An entropy bound for a polygonal well

(a) A particle in the plane has H = −∇² + N² (ħ²/2m = 1), where N = max[|3x + 3y|, |2x + 3y|, |−2x − y|]. Enclose its lowest energy E₀.
(b) As in (a), with N = max[|−3x − y|, |−3x − 3y|, |−2x − 3y|].
(c) As in (a), with N = max[|2x + 3y|, |−6x − y|, |−3x − 3y|].

Bounds are rounded outwards (lower ones down, upper ones up). Percentage gaps come from the rounded numbers as printed.

(a) Cut the polygon N ≤ 1 into triangles from the origin, which come in opposite pairs. Half of the polygon's sides are
  3x + 3y = 1 from (2/3, −1/3) to (0, 1/3): area 1/9, |∇N|² = 18
  2x + 3y = 1 from (0, 1/3) to (−1, 1): area 1/6, |∇N|² = 13
  −2x − y = 1 from (−1, 1) to (−2/3, 1/3): area 1/6, |∇N|² = 5
So its area is A = 2(1/9 + 1/6 + 1/6) = 8/9, and |∇N|² has the mean μ = 2(2 + 13/6 + 5/6)/(8/9) = 45/4.

The logarithmic Sobolev inequality and Gibbs's principle give βE₀ ≥ 2 + ln(πβ/Z) for every β > 0, where Z = ∫exp(−βN²) = A/β. The best β makes the right side 2. The logarithmic Sobolev bound is E₀ ≥ 2√(π/A) = 2√(9π/8) = 3√2·√π/2 > 3.75.

A maximum exceeds an average, so N² ≥ (3/4)(3x + 3y)² + (1/4)(2x + 3y)² = 31x²/4 + 33xy/2 + 9y². With that oscillator's matrix M, E₀ ≥ √(tr M + 2√det M) = √(67/4 + 2√(27/16)) = √(67/4 + 3√3/2) > 4.39, which is better.

The state exp(−aN²/2) has the energy μa + 1/a. The best width of the trial state gives E₀ ≤ 2√μ = 2√(45/4) = 3√5 < 6.71.

So 4.39 ≤ E₀ ≤ 6.71, a gap of 35% of the upper bound. A grid gives about 5.10 (uncertified).

(b) Half of the polygon's sides are
  −3x − y = 1 from (−4/7, 5/7) to (−1/3, 0): area 5/42, |∇N|² = 10
  −3x − 3y = 1 from (−1/3, 0) to (0, −1/3): area 1/18, |∇N|² = 18
  −2x − 3y = 1 from (0, −1/3) to (4/7, −5/7): area 2/21, |∇N|² = 13
So its area is A = 2(5/42 + 1/18 + 2/21) = 34/63, and |∇N|² has the mean μ = 2(25/21 + 1 + 26/21)/(34/63) = 216/17.

The logarithmic Sobolev bound is E₀ ≥ 2√(π/A) = 2√(63π/34) = 3√238·√π/17 > 4.82.

A maximum exceeds an average, so N² ≥ (1/4)(−3x − y)² + (3/4)(−3x − 3y)² = 9x² + 15xy + 7y². With that oscillator's matrix M, E₀ ≥ √(tr M + 2√det M) = √(16 + 2√(27/4)) = √(16 + 3√3) > 4.60, which is worse.

The best width of the trial state gives E₀ ≤ 2√μ = 2√(216/17) = 12√102/17 < 7.13.

So 4.82 ≤ E₀ ≤ 7.13, a gap of 32% of the upper bound. A grid gives about 5.66 (uncertified).

(c) Half of the polygon's sides are
  2x + 3y = 1 from (0, 1/3) to (−1/4, 1/2): area 1/24, |∇N|² = 13
  −6x − y = 1 from (−1/4, 1/2) to (−2/15, −1/5): area 7/120, |∇N|² = 37
  −3x − 3y = 1 from (−2/15, −1/5) to (0, −1/3): area 1/45, |∇N|² = 18
So its area is A = 2(1/24 + 7/120 + 1/45) = 11/45, and |∇N|² has the mean μ = 2(13/24 + 259/120 + 2/5)/(11/45) = 279/11.

The logarithmic Sobolev bound is E₀ ≥ 2√(π/A) = 2√(45π/11) = 6√55·√π/11 > 7.16.

A maximum exceeds an average, so N² ≥ (2/3)(−6x − y)² + (1/3)(−3x − 3y)² = 27x² + 14xy + 11y²/3. With that oscillator's matrix M, E₀ ≥ √(tr M + 2√det M) = √(92/3 + 2√50) = √(92/3 + 10√2) > 6.69, which is worse.

The best width of the trial state gives E₀ ≤ 2√μ = 2√(279/11) = 6√341/11 < 10.08.

So 7.16 ≤ E₀ ≤ 10.08, a gap of 29% of the upper bound. A grid gives about 8.20 (uncertified).